Stretching zero-point energy of SO₂

Consider the 2 bonds of SO₂, leaving out all other motion: 1 and 2 are O–S (1.438 Å, a = 2.18 Å⁻¹). With Δrᵢ a bond's extension and aᵢ its Morse parameter, let xᵢ = aᵢΔrᵢ ∈ ℝ, pᵢ = −i∂/∂xᵢ and yᵢ = 1 − exp(−xᵢ). Wilson's kinetic matrix and B3LYP/def2-TZVPP force constants, rounded and without couplings under 0.4%, give symmetric matrices g and f. In cm⁻¹, H = p·gp + y·fy, with

p·gp = 7.51(p₁² + p₂²) − 2.4p₁p₂,
y·fy = 55100(y₁² + y₂²) + 1000y₁y₂.

Bound its lowest eigenvalue E. All claims are about this model, not about experiment.

Bounds, including any figure marked "at least" or "at most", are rounded outwards (lower ones down, upper ones up); within lower bounds, ε and d·η/2 are rounded up, and the bonds' energies down. The percentages below come from the printed numbers.

Uncoupled, each bond would be a Morse oscillator with energy √(gᵢᵢfᵢᵢ) − gᵢᵢ/4, in all 2·641.396 = 1282.792. Since |2gᵢⱼpᵢpⱼ| ≤ ε(gᵢᵢpᵢ² + gⱼⱼpⱼ²) for ε = |gᵢⱼ|/√(gᵢᵢgⱼⱼ), and likewise for f, paying for the cross terms leaves the shares (0.84, 0.84) of the gᵢᵢ and (0.99, 0.99) of the fᵢᵢ. So E ≥ 2·585.03 = 1170.06, and with one quantum in bond 1 the next level is at least 2330.68.

Completing a square with any vector field F(x) gives p·gp ≥ div F − F·g⁻¹F. Take F = N(y − η) for a matrix N with diagonal d, so that div F = Σdᵢ(1 − yᵢ), and put η = f⁻¹d/2. What remains is a quadratic form, and

E ≥ tr N − d·η/2 whenever f − Nᵀg⁻¹N ⪰ 0.

For N = diag(592.3, 592.3) that matrix has the pivots 7160, 5.30, and E ≥ 1184.6 − 3.16. The choice N = √(gf) makes the matrix vanish. Its trace is half the sum of the harmonic frequencies 1184.6, 1379.2, which before their rounding is at least 1281.9270. It has d = (640.96, 640.96) and η = (0.00576, 0.00576), whose unrounded values give d·η/2 ≤ 3.6946. A rounded version that passes the test exactly is N = [640.96, −48.65; −48.65, 640.96], which gives 1278.225.

From above, take the product of exp(−bᵢ(1 − mᵢ)xᵢ + bᵢyᵢ), with b = (85.66, 85.66) and means ⟨y⟩ = m = (0.00578, 0.00578). Its energy is 639.59 (kinetic) + 639.52 (variances) + 3.72 (m·fm). Ritz's method multiplies it by polynomials in y. Each distance below is to the best opposite bound, 1278.241956 or 1278.241974, relative to the anharmonic correction 3.6946.

method | bound | distance | time
N diagonal | ≥ 1181.44 | 2620% | 20 ms
N full (4 entries) | ≥ 1278.2324 | 0.26% | 1 ms
degree 0 (1 function) | ≤ 1282.9 | 126% | 10 ms
degree 2 (6 functions) | ≤ 1278.277 | 0.95% | 10 ms
degree 4 (15 functions) | ≤ 1278.24234 | 0.010% | 10 ms
degree 6 (28 functions) | ≤ 1278.241974 | 0.00049% | 10 ms

Temple's inequality, with the variance 0.01759 at degree 6 and the next level's bound 2330.68, gives E ≥ 1278.241956. That beats the full N. So 1278.241956 ≤ E ≤ 1278.241974 for SO₂, and the uncoupled value is too high by at least 4.5.

Relative to the diagonal, bonds 1 and 2 are coupled by −0.160 in g and 0.009 in f, and their y's have correlation −0.085 in the Ritz state. Ignoring it costs at most 97 from below (N diagonal) and at most 4.7 from above (a product).

Gaps and ratios use the printed bounds unless stated. Intermediate decimals and uncertified values are each rounded from full precision. The final lower bound is from Temple's inequality. The rounded N that is printed proves less.